Rydberg blockade on a 34-site patch of the maple-leaf lattice, at detuning Δ = 0

34 atoms sit on a triangular grid of spacing 1 (dots are empty):
 .   .   .   .   .   1   .
   .   .   .   2   3   4   .
 .   5   6   7   8   9   .
   .  10  11   .  12  13  14
 .   .  15  16  17  18   .
  19  20  21  22  23   .   .
24  25  26   .  27  28   .
   .  29  30  31  32   .   .
 .   .   .  33  34   .   .
A radius of 1.9 blockades 122 pairs. No such pair may be doubly excited. In units of half the Rabi frequency, H = −Σ σˣᵢ − Δk on the allowed configurations, where k counts excited atoms and Δ = 0. Bound the lowest energy E₀.

Bounds, including those on Hψ/ψ, ⟨k⟩ and the cliques' levels, are rounded outwards (lower ones down, upper ones up). Widths come from the printed bounds.

Keeping the blockade only inside the cliques {1,4}, {2}, {3,7,8,12}, {5,6,10,11}, {9,13,14,18}, {15,19,20,26}, {16,17,21,22}, {23,27,28,32}, {24,25,29}, {30,31,33,34} enlarges the space, which can only lower the energy. Each clique is then a superatom whose drive grows as √size, with lowest level −√4 = −2, −√3 > −1.733, −√2 > −1.415 and −√1 = −1, so E₀ ≥ −7×2 − 1.733 − 1.415 − 1 = −18.148.

Off-diagonal elements are ≤ 0, so E₀ ≥ min Hψ/ψ for any ψ > 0 (Barta). The N(k) configurations with k excitations leave at most F(k) atoms free to be excited. Take ψ = 0.54ᵏ. Then Hψ/ψ (last column) is lowest for an excited set that leaves the most free:
k | N | such a set | its free atoms | F | −k/0.54 − 0.54F ≥
0 | 1 | {} | {1…34} | 34 | −18.36
1 | 34 | {5} | {1,2,3,4,7,8,9,12…34} | 30 | −18.06
2 | 439 | {1,14} | {5,6,7,8,10,11,12,15,16,17,19…34} | 26 | −17.75
3 | 2765 | {2,4,14} | {5,10,11,12,15,16,17,19…34} | 23 | −17.98
4 | 9123 | {2,4,5,14} | {12,15,16,17,19…34} | 20 | −18.21
5 | 15,928 | {2,4,5,12,14} | {15,19,20,21,22,24…34} | 16 | −17.9
6 | 14,475 | {2,4,5,12,14,24} | {15,21,22,26,27,28,30…34} | 11 | −17.06
7 | 6691 | {2,4,5,12,14,28,34} | {15,19,20,21,24,25,26,29} | 8 | −17.29
8 | 1499 | {2,4,5,12,14,19,21,29} | {28,31,32,34} | 4 | −16.98
9 | 136 | {2,4,12,14,19,21,28,29,34} | {5,10} | 2 | −17.75
10 | 2 | {2,4,5,12,14,19,21,28,29,34} | {} | 0 | −18.52
So this ψ gives E₀ ≥ −18.52. From above, ψ = 0.45ᵏ weights the rows by N×0.2025ᵏ, mostly k = 0 (1.4%), k = 1 (9.7%), k = 2 (25.5%), k = 3 (32.5%), k = 4 (21.7%), k = 5 (7.7%) and k = 6 (1.4%). The unrounded weights give ⟨k⟩ ≥ 2.926, so E₀ ≤ −(2/0.45)⟨k⟩ ≤ −13.00.

Now let ψ be any function of k. Barta gives E₀ ≥ −17.75 if every ratio r(k) = ψ(k+1)/ψ(k) has F(k)r(k) ≤ 17.75 − k/r(k−1). Rounding each down:
  r(0) = 17.75/34 → 0.52205
  r(1) = (17.75 − 1/0.52205)/30 → 0.52781
  r(2) = (17.75 − 2/0.52781)/26 → 0.53695
  r(3) = (17.75 − 3/0.53695)/23 → 0.52882
  r(4) = (17.75 − 4/0.52882)/20 → 0.50929
  r(5) = (17.75 − 5/0.50929)/16 → 0.49577
  r(6) = (17.75 − 6/0.49577)/11 → 0.51341
  r(7) = (17.75 − 7/0.51341)/8 → 0.51445
  r(8) = (17.75 − 8/0.51445)/4 → 0.54985
  r(9) = (17.75 − 9/0.54985)/2 → 0.69094
and finally 17.75 − 10/0.69094 ≈ 3.3 ≥ 0. This is a tridiagonal eigenproblem with squared off-diagonals (k+1)F(k) = 34, 60, 78, 92, 100, 96, 77, 64, 36, 20. Rayleigh's upper bound replaces F(k) by its mean (k+1)N(k+1)/N(k), giving 34, 2²×439/34 ≈ 51.6, 3²×2765/439 ≈ 56.7, 4²×9123/2765 ≈ 52.8, 5²×15928/9123 ≈ 43.6, 6²×14475/15928 ≈ 32.7, 7²×6691/14475 ≈ 22.7, 8²×1499/6691 ≈ 14.3, 9²×136/1499 ≈ 7.35, 10²×2/136 ≈ 1.47.

Barta's and Rayleigh's bounds, each optimized separately, with parameters counted after symmetry and widths relative to the 13.4671 that driving provably gains:
  ψ(k), from the two tridiagonal eigenvalues (10 parameters): [−17.7493, −13.0463], 35%
  a factor per excited atom (34 parameters, 0.5 s): [−17.2343, −13.3789], 29%
  × a function of k (43 parameters, 2 s): [−15.9150, −13.3949], 19%
  × a factor per free atom (75 parameters, 10 s): [−13.9520, −13.4607], 3.6%
  eigenvector (all 51,093 configurations, 0.4 s): [−13.4672, −13.4671]

Elsewhere ψ(k) gives [−7.08, −6.26] at Δ = −4, [−29.07, −21.96] at Δ = 2 and [−201.00, −200.07] at Δ = 20. For large Δ the ends approach −10Δ − 20/Δ and −10Δ − 1.47/Δ.